Building the Kantorovich potential of three electrons on 8 sites of a triangular lattice

A finite lattice model has three electrons, at most one per site. Along two unit vectors at 60°, the sites are A (2,0), B (1,1), C (2,1), D (0,2), E (1,2), F (0,3), G (1,3), H (0,4):

    A
   B C
  D E
   F G
    H

The Coulomb pair energy 120/r is rounded to w = 120, 69, 60, 45, 35 at squared distances r² = 1, 3, 4, 7, 12. The mean occupations are ρ = A 0.2, B 0.4, C 0.4, D 0.4, E 0.6, F 0.4, G 0.4, H 0.2. A plan is a mixture of configurations (lists of occupied sites) with these means, and V is the least mean repulsion of any plan. No quantum state with these occupations has less.

The pair energies are
    B   C   D   E   F   G   H
A 120 120  60  69  45  45  35
B     120 120 120  69  60  45
C          69 120  60  69  45
D             120 120  69  60
E                 120 120  69
F                     120 120
G                         120

Given any potential u on the sites, call a configuration's repulsion minus its sum of u its net energy. If c is the lowest of the 56 net energies, averaging gives V ≥ c + Σ u_i ρ_i. Start from the Hartree potential Σ_{j≠i} w_ij ρ_j, rounded: u = A 204, B 253, C 232, D 247, E 268, F 253, G 232, H 204. The lowest are ADG, CDH, with c = 174 − 204 − 247 − 232 = −509, so V ≥ −509 + 729.2 = 220.2.

If every lowest configuration has at most k electrons in a set S, but ρ(S) > k, raising u on S by δ gains δ(ρ(S) − k), until a fuller configuration ties. Each step scans many sets for an S with a large gain. It lists the configurations that are lowest, then one that ties with them soonest and its present net energy. A site written twice counts double, and is raised by 2δ.
1. S = BDEF has ρ = 1.8 but gets 1 from ADG, CDH. AEF has 2 there, at 234 − 204 − 268 − 253 = −491, so δ = 18. Now u = (204, 271, 232, 265, 286, 271, 232, 204), c = −527, V ≥ 234.6.
2. S = CEG has ρ = 1.4 but gets 1 from ADG, AEF, BEH, CDH. CDG has 2 there, at 207 − 232 − 265 − 232 = −522, so δ = 5. Now u = (204, 271, 237, 265, 291, 271, 237, 204), c = −532, V ≥ 236.6.
3. S = BDF has ρ = 1.2 but gets 1 from ADG, AEF, BEH, CDG, CDH. BCF has 2 there, at 249 − 271 − 237 − 271 = −530, so δ = 2. Now u = (204, 273, 237, 267, 291, 273, 237, 204), c = −534, V ≥ 237.
4. S = BDDEF has ρ = 2.2 but gets 2 from ADG, AEF, BCF, BEH, BFG, CDG, CDH. BDG has 3 there, at 249 − 273 − 267 − 237 = −528, so δ = 6. Now u = (204, 279, 237, 279, 297, 279, 237, 204), c = −546, V ≥ 238.2.

The lowest configurations can now be mixed into ρ, and such a plan attains the bound:
probability | configuration | repulsion | sum of u
0.4 | CDG | 69 + 69 + 69 = 207 | 753
0.2 | AEF | 69 + 45 + 120 = 234 | 780
0.2 | BEF | 120 + 69 + 120 = 309 | 855
0.2 | BEH | 120 + 45 + 69 = 234 | 780
Hence V = 0.4·207 + 0.2·234 + 0.2·309 + 0.2·234 = 238.2, which is 126.32 below the mean field, Σ_{i<j} w_ij ρ_i ρ_j = 364.52. Relative to that 126.32, the gap was 14% initially, 2.8% after step 1, 1.3% after step 2 and 0.95% after step 3.

An error in the potential leaves the bound valid, at this price:
change | a lowest configuration | change in c | change in Σ u_i ρ_i | loss
u_E + 5 | AEF | −5 | 3 | 2
u_E − 5 | ADG | 0 | −3 | 3
u_C + 5 | BCF | −5 | 2 | 3
u_C − 5 | ADG | 0 | −2 | 2
u_F + 5 | AEF | −5 | 2 | 3
u_F − 5 | ADG | 0 | −2 | 2
u_A + 5 | ADG | −5 | 1 | 4
u_A − 5 | BCF | 0 | −1 | 1